H beside a point charge of −0.25 at a separation of 1.5: a two-sided bound from Temple's inequality, and the terms that raise the lower bound

An electron moves around two fixed point charges on the z axis: A, of charge 1, at z = −0.75, and B, of charge −0.25, at z = 0.75. Its distances are a from A and b from B. E is the ground-state energy. In atomic units, without the constant Coulomb energy between A and B,
  H = −∇²/2 + V, with V = 1/(4b) − 1/a.
The task is to bound E from both sides, without a basis set. Proved bounds are rounded outwards at each step, starting from unrounded values. The window and the final percentages come from the printed energies, and a number after “at most” is rounded up.

The configurations are |a − b| ≤ 1.5 ≤ a + b. Let c = (a² + b² − 2.25)/(2ab), the cosine of the angle between the directions to A and B. The lowest state is unique and has no nodes, so it is a function of a and b. With Δ = ∇²,
  |∇a|² = 1, |∇b|² = 1, ∇a·∇b = c, Δa = 2/a, Δb = 2/b.

Let E₁ be the next level among states of this form, or the start of their continuum if there is none. On these states (H − E)(H − E₁) ≥ 0, as no level lies between. For a trial state with mean ⟨H⟩ < E₁ and variance σ² = ⟨H²⟩ − ⟨H⟩², that gives
  ⟨H⟩ − σ²/(E₁ − ⟨H⟩) ≤ E ≤ ⟨H⟩ (Temple's inequality).
E₁ may be replaced by a proved lower bound that is still above ⟨H⟩, but not by a variational estimate, which is too high. So first bound E₁ from below.

Leaving out the nonnegative term 1/(4b) can only lower each level. What is left is K = −∇²/2 − 1/a. This is hydrogen-like, with levels −1/(2n²), and among all states with this angular momentum about the axis there is one with n = 1 below those with n = 2. This proves E₁ ≥ −0.125.

So use E₁ ≥ −0.125. Now take ψ = P exp(−S). For any function g,
  H(g exp(−S)) = (Wg + ∇S·∇g − Δg/2) exp(−S), with W = V + ΔS/2 − |∇S|²/2.
The variance is the mean square of Hψ/ψ − ⟨H⟩, the deviation of the local energy. Each round shows how much of it lies in a few regions, but chooses its term by scanning a fixed list of 20 terms for P and 3 for S, with S limited to three terms in all. A constant in a denominator is tried at two values, and the better is used. Terms are ranked by the lower bound that they give. The best term, one of the next four, the one with the lowest ⟨H⟩ and a few drawn at random are shortlisted and optimized more thoroughly, and the best of them is kept. A large variational calculation, which is no part of the proof, is done first to set the regions and the constants, to measure gains and to judge when to stop.
The tables below are only computed. Those of the shortlists use unrounded values, and leave out near-ties with the best. For each state that is kept, P is optimized again after S is rounded, and ⟨H⟩ and σ² are enclosed by quadrature with rigorous error bounds.

Start with S = 1.01a − 0.12b and P = 1. The local energy is
  W = 0.01/a + 0.13/b − 0.51725 + 0.1212c,
so its mean and variance follow from those of its terms, which are shown rounded:
  term | mean | covariances with the terms so far
  1/a | 0.932641 | 0.9083
  1/b | 0.531109 | 0.0626, 0.1083
  c | 0.644662 | −0.1603, −0.0860, 0.1596
Then ⟨H⟩ ≈ −0.360746 and σ² ≤ 0.00133. Temple's correction is at most 0.00133/0.235 ≤ 0.00566, which proves −0.36641 ≤ E ≤ −0.36074.

Round 1. Of four regions, which may overlap, those with the most variance are:
  region | probability | share of σ² | mean deviation there
  a < 0.5 | 7% | 19% | −0.015
  b < 1 | 5% | 59% | 0.03
  c < −0.1 | 7% | 43% | −0.055
With S = αa + βb, some shortlisted terms for P have these values of ∇S·∇g − Δg/2:
  g = 1/(1 + b): 1/(b(1 + b)²) − β/(1 + b)² − αc/(1 + b)² − 1/(1 + b)³
  g = 1/(a + b): 1/(a(a + b)²) + 1/(b(a + b)²) − α(1 + c)/(a + b)² − β(1 + c)/(a + b)² − 2(1 + c)/(a + b)³
  g = b(a − b)²: −a²/b + 6a + 2b²/a − 9b − 2ac + 4bc + 2αab − 2αb² + βa² − 4βab + 3βb² + αa²c − 4αabc + 3αb²c + 2βabc − 2βb²c
  g = ab: −a/b − b/a − c + αb + βa + αac + βbc
  g = (a + b)²: −2(a + b)/a − 2(a + b)/b − 2(1 + c) + 2α(1 + c)(a + b) + 2β(1 + c)(a + b)
With all the parameters optimized again for each shortlisted term:
  term | its coefficient | ⟨H⟩ | σ² | lower bound
  1/(1 + b) in P | −0.18 | −0.360338 | 8.86×10⁻⁴ | −0.36410
  1/(a + b) in P | 0.032 | −0.360716 | 0.00130 | −0.36624
  b(a − b)² in P | −0.0088 | −0.360919 | 7.37×10⁻⁴ | −0.36404
  ab in P | 0.049 | −0.359540 | 9.12×10⁻⁴ | −0.36343
  (a + b)² in P | 0.0038 | −0.360390 | 0.00132 | −0.36600
  (a − b)² in S | 0.021 | −0.360888 | 2.25×10⁻⁴ | −0.36184
Keep (a − b)² in S, although b(a − b)² in P gives a lower ⟨H⟩. Rounded, S = 1.054a − 0.14b + 0.021(a − b)² and P = 1.
Then ⟨H⟩ ≈ −0.3608701 and σ² ≤ 2.30×10⁻⁴. Temple's correction is at most 2.30×10⁻⁴/0.235 ≤ 9.79×10⁻⁴, which proves −0.361850 ≤ E ≤ −0.360870.

Round 2. Of four regions, which may overlap, those with the most variance are:
  region | probability | share of σ² | mean deviation there
  b < 1 | 5% | 35% | −0.009
  a > 3 | 8% | 17% | −0.021
  c < −0.1 | 8% | 20% | −0.009
With S = αa + βb + γ(a − b)², some shortlisted terms for P have these values of ∇S·∇g − Δg/2:
  g = 1/(2 + a + b): 1/(a(2 + a + b)²) + 1/(b(2 + a + b)²) − α(1 + c)/(2 + a + b)² − β(1 + c)/(2 + a + b)² − 2(1 + c)/(2 + a + b)³
  g = 1/(3 + a): 1/(a(3 + a)²) − α/(3 + a)² + 2γ(a − b)(c − 1)/(3 + a)² − βc/(3 + a)² − 1/(3 + a)³
  g = a²: −3 + 2αa + 4γa(1 − c)(a − b) + 2βac
  g = (a − b)³: −3(a − b)²/a + 3(a − b)²/b + 6(a − b)(c − 1) + 3α(1 − c)(a − b)² + 3β(a − b)²(c − 1) + 12γ(1 − c)(a − b)³
  g = b²: −3 + 2βb + 4γb(a − b)(c − 1) + 2αbc
  g = 1/(a + b): 1/(a(a + b)²) + 1/(b(a + b)²) − α(1 + c)/(a + b)² − β(1 + c)/(a + b)² − 2(1 + c)/(a + b)³
With all the parameters optimized again for each shortlisted term:
  term | its coefficient | ⟨H⟩ | σ² | lower bound
  1/(2 + a + b) in P | 0.38 | −0.361091 | 9.89×10⁻⁵ | −0.36151
  1/(3 + a) in P | 0.79 | −0.361075 | 9.67×10⁻⁵ | −0.36148
  a² in P | 0.011 | −0.361041 | 1.17×10⁻⁴ | −0.36154
  (a − b)³ in P | −0.0043 | −0.360893 | 1.25×10⁻⁴ | −0.36142
  b² in P | 0.0079 | −0.361031 | 1.60×10⁻⁴ | −0.36171
  1/(a + b) in P | 0.047 | −0.361065 | 1.14×10⁻⁴ | −0.36155
Keep (a − b)³ in P, although 1/(2 + a + b) in P gives a lower ⟨H⟩. Rounded, S = 1.048a − 0.134b + 0.026(a − b)² and P = 1 − 0.004(a − b)³.
Then ⟨H⟩ ≈ −0.3608887 and σ² ≤ 1.27×10⁻⁴. Temple's correction is at most 1.27×10⁻⁴/0.235 ≤ 5.41×10⁻⁴, which proves −0.361430 ≤ E ≤ −0.360888.

Round 3. Of four regions, which may overlap, those with the most variance are:
  region | probability | share of σ² | mean deviation there
  a < 0.5 | 7% | 15% | 0.003
  a > 3 | 8% | 30% | −0.021
  c < −0.1 | 8% | 10% | −0.006
With S = αa + βb + γ(a − b)², some shortlisted terms for P have these values of ∇S·∇g − Δg/2:
  g = (a − b)⁶: −6(a − b)⁵/a + 6(a − b)⁵/b + 30(a − b)⁴(c − 1) + 6α(1 − c)(a − b)⁵ + 6β(a − b)⁵(c − 1) + 24γ(1 − c)(a − b)⁶
  g = (a − b)⁴: −4(a − b)³/a + 4(a − b)³/b + 12(a − b)²(c − 1) + 4α(1 − c)(a − b)³ + 4β(a − b)³(c − 1) + 16γ(1 − c)(a − b)⁴
  g = 1/(5 + b)³: 3/(b(5 + b)⁴) − 3β/(5 + b)⁴ + 6γ(1 − c)(a − b)/(5 + b)⁴ − 3αc/(5 + b)⁴ − 6/(5 + b)⁵
With all the parameters optimized again for each shortlisted term:
  term | its coefficient | ⟨H⟩ | σ² | lower bound
  1/(2 + a + b) in P | 0.36 | −0.36110329 | 7.37×10⁻⁶ | −0.3611345
  (a − b)⁶ in P | −0.00011 | −0.36089105 | 1.24×10⁻⁴ | −0.361416
  1/(3 + a) in P | 0.60 | −0.36106819 | 3.53×10⁻⁵ | −0.361218
  (a − b)⁴ in P | −0.00061 | −0.36088971 | 1.23×10⁻⁴ | −0.361411
  1/(5 + b)³ in P | 16 | −0.36102120 | 6.63×10⁻⁵ | −0.361302
Keep 1/(2 + a + b) in P. Rounded, S = 1.028a − 0.154b + 0.027(a − b)² and P = 1 − 0.0047(a − b)³ + 0.36/(2 + a + b).
Then ⟨H⟩ ≈ −0.36110395 and σ² ≤ 7.29×10⁻⁶. Temple's correction is at most 7.29×10⁻⁶/0.236 ≤ 3.09×10⁻⁵, which proves −0.3611349 ≤ E ≤ −0.3611039.

Round 4. Of four regions, which may overlap, those with the most variance are:
  region | probability | share of σ² | mean deviation there
  a < 0.5 | 7% | 16% | −0.0018
  b < 1 | 5% | 49% | −0.0017
  c < −0.1 | 7% | 34% | 0.0005
With S = αa + βb + γ(a − b)², some shortlisted terms for P have these values of ∇S·∇g − Δg/2:
  g = 1/(10 + a + b): 1/(a(10 + a + b)²) + 1/(b(10 + a + b)²) − α(1 + c)/(10 + a + b)² − β(1 + c)/(10 + a + b)² − 2(1 + c)/(10 + a + b)³
  g = 1/(1 + b)²: 2/(b(1 + b)³) − 2β/(1 + b)³ + 4γ(1 − c)(a − b)/(1 + b)³ − 2αc/(1 + b)³ − 3/(1 + b)⁴
  g = (a + b)²: −2(a + b)/a − 2(a + b)/b − 2(1 + c) + 2α(1 + c)(a + b) + 2β(1 + c)(a + b)
With all the parameters optimized again for each shortlisted term:
  term | its coefficient | ⟨H⟩ | σ² | lower bound
  1/(10 + a + b) in P | 3.5 | −0.36110709 | 5.62×10⁻⁶ | −0.3611309
  1/(1 + b)² in P | −0.011 | −0.36110343 | 6.03×10⁻⁶ | −0.3611290
  (a − b)⁴ in P | −0.00089 | −0.36110401 | 1.95×10⁻⁶ | −0.3611123
  (a + b)² in P | 0.00073 | −0.36110665 | 5.72×10⁻⁶ | −0.3611309
  b² in P | 0.0012 | −0.36110542 | 6.53×10⁻⁶ | −0.3611331
Keep (a − b)⁴ in P, although 1/(10 + a + b) in P gives a lower ⟨H⟩. Rounded, S = 1.0266a − 0.1523b + 0.0252(a − b)² and P = 1 − 0.0055(a − b)³ + 0.36/(2 + a + b) − 0.0009(a − b)⁴.
Then ⟨H⟩ ≈ −0.361104077 and σ² ≤ 1.95×10⁻⁶. Temple's correction is at most 1.95×10⁻⁶/0.236 ≤ 8.27×10⁻⁶, which proves −0.36111235 ≤ E ≤ −0.36110407.

Round 5. Of four regions, which may overlap, those with the most variance are:
  region | probability | share of σ² | mean deviation there
  b < 1 | 5% | 12% | 0.0002
  a > 3 | 9% | 51% | −0.0029
  c < −0.1 | 7% | 11% | 0.0005
With S = αa + βb + γ(a − b)², some shortlisted terms for P have these values of ∇S·∇g − Δg/2:
  g = ab: −a/b − b/a − c + αb + βa + 2γa(a − b)(c − 1) + 2γb(1 − c)(a − b) + αac + βbc
  g = a: −1/a + α + 2γ(1 − c)(a − b) + βc
  g = 1/(1 + b)³: 3/(b(1 + b)⁴) − 3β/(1 + b)⁴ + 6γ(1 − c)(a − b)/(1 + b)⁴ − 3αc/(1 + b)⁴ − 6/(1 + b)⁵
With all the parameters optimized again for each shortlisted term:
  term | its coefficient | ⟨H⟩ | σ² | lower bound
  ab in P | 0.0026 | −0.361107371 | 4.57×10⁻⁷ | −0.36110931
  a in P | no gain (meaning under about 1% of what is left to gain)
  1/(1 + b)³ in P | −0.0024 | −0.361104148 | 1.80×10⁻⁶ | −0.36111178
  1/(10 + a + b) in P | 2.9 | −0.361107585 | 4.72×10⁻⁷ | −0.36110959
Keep ab in P, although 1/(10 + a + b) in P gives a lower ⟨H⟩. Rounded, S = 1.033a − 0.146b + 0.0245(a − b)² and P = 1 − 0.00537(a − b)³ + 0.287/(2 + a + b) − 0.00086(a − b)⁴ + 0.0027ab.
Then ⟨H⟩ ≈ −0.361107318 and σ² ≤ 4.75×10⁻⁷. Temple's correction is at most 4.75×10⁻⁷/0.236 ≤ 2.02×10⁻⁶, which proves −0.36110934 ≤ E ≤ −0.36110731.
Only five rounds were planned, so stop here.

The window is 2.0×10⁻⁶ wide, at most 5.7×10⁻⁶ of the binding energy below the continuum at 0. The large variational calculation gives E ≈ −0.36110772 and E₁ ≤ −0.077 (computed). So 80% of the window lies below E, and a better bound on E₁ could cut Temple's correction by at most 17%.